Borromean windows of AAABC and its parts, in hollow wells

Particles move in the three-dimensional continuum at zero total momentum, with H = Σkᵢpᵢ² + gΣxᵢⱼ v(rᵢⱼ), p = −i∇ and v(r) = −r exp(−r). Here k = ħ²/2m is 1/4 for A, 1 for B and 1 for C, and x is 0 for AA, 1 for AB, 1 for AC and 0.8 for BC. Like particles are bosons. For AAB, AAC, ABC, AAAB, AAAC, AABC and AAABC, numbered as written, bound the critical g above which H has negative spectrum. Which can be bound while none of their parts is?

Bounds are rounded outwards (lower ones down, upper ones up), which can only narrow a proved window. The table's ratios come from the printed bounds, and are also rounded outwards.

Counting nodes at zero energy shows that p² + gv first binds at g₀ ∈ [0.67668, 0.67669]. So a pair binds at g₀(kᵢ + kⱼ)/x, which is in [0.8458, 0.8459] for AB, [0.8458, 0.8459] for AC and [1.6917, 1.6918] for BC.
If the kinetic energy T is at least Σaᵢⱼpᵢⱼ², with each pᵢⱼ conjugate to rᵢⱼ, then H ≥ 0 for g ≤ g₀ min(a/x). The naive shares (kᵢ + kⱼ)/(number of bodies − 1) drop each pair's overall motion, and Hall and Post's (kᵢ + kⱼ)(mᵢ + mⱼ)/Σm do not. Better still, take a simplex with squared edges Dᵢⱼ, put (Dⱼₗ − Dᵢₗ)/2Dᵢⱼ of each spectator's pₗ into pᵢⱼ, match T whenever pᵢ = −pⱼ and the rest vanish, and tune D until a is nearly proportional to x. Shares and their equations are exact rationals, used unrounded, and decimals of a/x are rounded down. In the other direction, a trial state has negative energy above g = ⟨T⟩/⟨−Σxv⟩.

AAB. For AB, the naive a/x = 5/8 gives 0.4229, and Hall and Post's 25/36 gives 0.4699. Edges D₁₂ = 300 and D₁₃ = 301 give p₁₂ = (p₁ − p₂)/2 and p₁₃ = (p₁ − p₃)/2 + (1/602)p₂. Matching needs
a₁₂ + 0.4967 a₁₃ ≈ 0.5
(1/4) a₁₂ + 1.2517 a₁₃ ≈ 1.25
so T ≈ 0.004415 p₁₂² + 0.9978 (p₁₃² + p₂₃²). Now a/x ≥ 0.9977, and nothing binds up to 0.6751. A Gaussian with ⟨r²⟩ ≈ (32.5, 32.5) has ⟨T⟩ ≤ 0.1387 and ⟨Σxv⟩ ≤ −0.1390, so its energy is negative from g = 0.9979.

AAC. For AC, the naive a/x = 5/8 gives 0.4229, and Hall and Post's 25/36 gives 0.4699. Edges D₁₂ = 300 and D₁₃ = 301 give p₁₂ = (p₁ − p₂)/2 and p₁₃ = (p₁ − p₃)/2 + (1/602)p₂. Matching needs
a₁₂ + 0.4967 a₁₃ ≈ 0.5
(1/4) a₁₂ + 1.2517 a₁₃ ≈ 1.25
so T ≈ 0.004415 p₁₂² + 0.9978 (p₁₃² + p₂₃²). Now a/x ≥ 0.9977, and nothing binds up to 0.6751. A Gaussian with ⟨r²⟩ ≈ (32.5, 32.5) has ⟨T⟩ ≤ 0.1387 and ⟨Σxv⟩ ≤ −0.1390, so its energy is negative from g = 0.9979.

ABC. For AB, AC and BC, the naive a/x = (5/8, 5/8, 5/4) gives 0.4229, and Hall and Post's (25/24, 25/24, 5/6) gives 0.5639. Edges D₁₂ = 20, D₁₃ = 20 and D₂₃ = 31 give p₁₂ = (p₁ − p₂)/2 + (11/40)p₃, p₁₃ = (p₁ − p₃)/2 + (11/40)p₂ and p₂₃ = (p₂ − p₃)/2. Matching needs
a₁₂ + 0.0506 a₁₃ + (1/4) a₂₃ ≈ 1.25
0.0506 a₁₂ + a₁₃ + (1/4) a₂₃ ≈ 1.25
0.6006 a₁₂ + 0.6006 a₁₃ + a₂₃ ≈ 2
so T ≈ 0.9996 p₁₂² + 0.9996 p₁₃² + 0.7993 p₂₃². Now a/x ≥ (0.9995, 0.9995, 0.9990), and nothing binds up to 0.6760. A Gaussian with ⟨r²⟩ ≈ (29.9, 29.9, 45.6) has ⟨T⟩ ≤ 0.1900 and ⟨Σxv⟩ ≤ −0.1898, so its energy is negative from g = 1.0011.

AAAB. For AB, the naive a/x = 5/12 gives 0.2819, and Hall and Post's 0.4807 gives 0.3252. Edges D₁₂ = 31 and D₁₄ = 29 give p₁₂ = (p₁ − p₂)/2 and p₁₄ = (p₁ − p₄)/2 − (1/29)(p₂ + p₃). Matching needs
(3/2) a₁₂ + 0.5713 a₁₄ ≈ 0.5
(1/2) a₁₂ + 1.4334 a₁₄ ≈ 1.25
so T ≈ 0.001355 (p₁₂² + p₁₃² + p₂₃²) + 0.8716 (p₁₄² + p₂₄² + p₃₄²). Now a/x ≥ 0.8715, and nothing binds up to 0.5897. A Gaussian with ⟨r²⟩ ≈ (34.7, 32.5) has ⟨T⟩ ≤ 0.1815 and ⟨Σxv⟩ ≤ −0.2085, so its energy is negative from g = 0.8706.

AAAC. For AC, the naive a/x = 5/12 gives 0.2819, and Hall and Post's 0.4807 gives 0.3252. Edges D₁₂ = 31 and D₁₄ = 29 give p₁₂ = (p₁ − p₂)/2 and p₁₄ = (p₁ − p₄)/2 − (1/29)(p₂ + p₃). Matching needs
(3/2) a₁₂ + 0.5713 a₁₄ ≈ 0.5
(1/2) a₁₂ + 1.4334 a₁₄ ≈ 1.25
so T ≈ 0.001355 (p₁₂² + p₁₃² + p₂₃²) + 0.8716 (p₁₄² + p₂₄² + p₃₄²). Now a/x ≥ 0.8715, and nothing binds up to 0.5897. A Gaussian with ⟨r²⟩ ≈ (34.7, 32.5) has ⟨T⟩ ≤ 0.1815 and ⟨Σxv⟩ ≤ −0.2085, so its energy is negative from g = 0.8706.

AABC. For AB, AC and BC, the naive a/x = (5/12, 5/12, 5/6) gives 0.2819, and Hall and Post's (5/8, 5/8, 1/2) gives 0.3383. Edges D₁₂ = 56, D₁₃ = 69, D₁₄ = 69 and D₃₄ = 94 give p₁₂ = (p₁ − p₂)/2, p₁₃ = (p₁ − p₃)/2 + (13/138)p₂ + (25/138)p₄, p₁₄ = (p₁ − p₄)/2 + (13/138)p₂ + (25/138)p₃ and p₃₄ = (p₃ − p₄)/2. Matching needs
a₁₂ + 0.3293 a₁₃ + 0.3293 a₁₄ ≈ 0.5
(1/4) a₁₂ + 1.3531 a₁₃ + 0.1092 a₁₄ + (1/4) a₃₄ ≈ 1.25
(1/4) a₁₂ + 0.1092 a₁₃ + 1.3531 a₁₄ + (1/4) a₃₄ ≈ 1.25
0.9280 a₁₃ + 0.9280 a₁₄ + a₃₄ ≈ 2
so T ≈ 0.006173 p₁₂² + 0.7497 (p₁₃² + p₂₃²) + 0.7497 (p₁₄² + p₂₄²) + 0.6086 p₃₄². Now a/x ≥ (0.7497, 0.7497, 0.7607), and nothing binds up to 0.5073. A Gaussian with ⟨r²⟩ ≈ (25.6, 31.3, 31.3, 42.2) has ⟨T⟩ ≤ 0.2487 and ⟨Σxv⟩ ≤ −0.3308, so its energy is negative from g = 0.7519.

AAABC. For AB, AC and BC, the naive a/x = (5/16, 5/16, 5/8) gives 0.2114, and Hall and Post's (0.4464, 0.4464, 5/14) gives 0.2416. Edges D₁₂ = 39, D₁₄ = 44, D₁₅ = 44 and D₄₅ = 55 give p₁₂ = (p₁ − p₂)/2, p₁₄ = (p₁ − p₄)/2 + (5/88)(p₂ + p₃) + (1/8)p₅, p₁₅ = (p₁ − p₅)/2 + (5/88)(p₂ + p₃) + (1/8)p₄ and p₄₅ = (p₄ − p₅)/2. Matching needs
(3/2) a₁₂ + 0.3928 a₁₄ + 0.3928 a₁₅ ≈ 0.5
(1/2) a₁₂ + 1.6201 a₁₄ + 0.1499 a₁₅ + (1/4) a₄₅ ≈ 1.25
(1/2) a₁₂ + 0.1499 a₁₄ + 1.6201 a₁₅ + (1/4) a₄₅ ≈ 1.25
(75/64) a₁₄ + (75/64) a₁₅ + a₄₅ = 2
so T ≈ 0.002030 (p₁₂² + p₁₃² + p₂₃²) + 0.6325 (p₁₄² + p₂₄² + p₃₄²) + 0.6325 (p₁₅² + p₂₅² + p₃₅²) + 0.5175 p₄₅². Now a/x ≥ (0.6325, 0.6325, 0.6468), and nothing binds up to 0.4280. A Gaussian with ⟨r²⟩ ≈ (28.3, 31.8, 31.8, 39.6) has ⟨T⟩ ≤ 0.2984 and ⟨Σxv⟩ ≤ −0.4711, so its energy is negative from g = 0.6335.

Sums of correlated Gaussians (their number and time in brackets) give upper bounds. The last column is the critical g relative to the g at which one of the cluster's pairs first binds, so it is at most 1.
cluster | critical g ≥ | ≤, small basis | ≤, large basis | ratio
AAB | 0.6751 | 0.7811 (8, 0.2 s) | 0.7784 (32, 1.9 s) | [0.798, 0.921]
AAC | 0.6751 | 0.7811 (8, 0.2 s) | 0.7784 (32, 2.0 s) | [0.798, 0.921]
ABC | 0.6760 | 0.8037 (8, 0.2 s) | 0.7898 (32, 1.0 s) | [0.799, 0.934]
AAAB | 0.5897 | 0.7174 (6, 0.3 s) | 0.7143 (28, 5.2 s) | [0.697, 0.845]
AAAC | 0.5897 | 0.7174 (6, 0.3 s) | 0.7143 (28, 5.5 s) | [0.697, 0.845]
AABC | 0.5073 | 0.6410 (10, 0.2 s) | 0.6372 (48, 6.3 s) | [0.599, 0.754]
AAABC | 0.4280 | 0.5589 (6, 0.6 s) | 0.5533 (28, 14 s) | [0.505, 0.655]
AAB is bound with no bound part for 0.7784 < g ≤ 0.8458. AAC is bound with no bound part for 0.7784 < g ≤ 0.8458. ABC is bound with no bound part for 0.7898 < g ≤ 0.8458. AAAB has negative spectrum before any pair does, but AAB is only excluded up to 0.6751, so which of them binds first is undecided. AAAC has negative spectrum before any pair does, but AAC is only excluded up to 0.6751, so which of them binds first is undecided. AABC is bound with no bound part for 0.6372 < g ≤ 0.6751. AAABC has negative spectrum before any pair does, but AABC is only excluded up to 0.5073, so which of them binds first is undecided.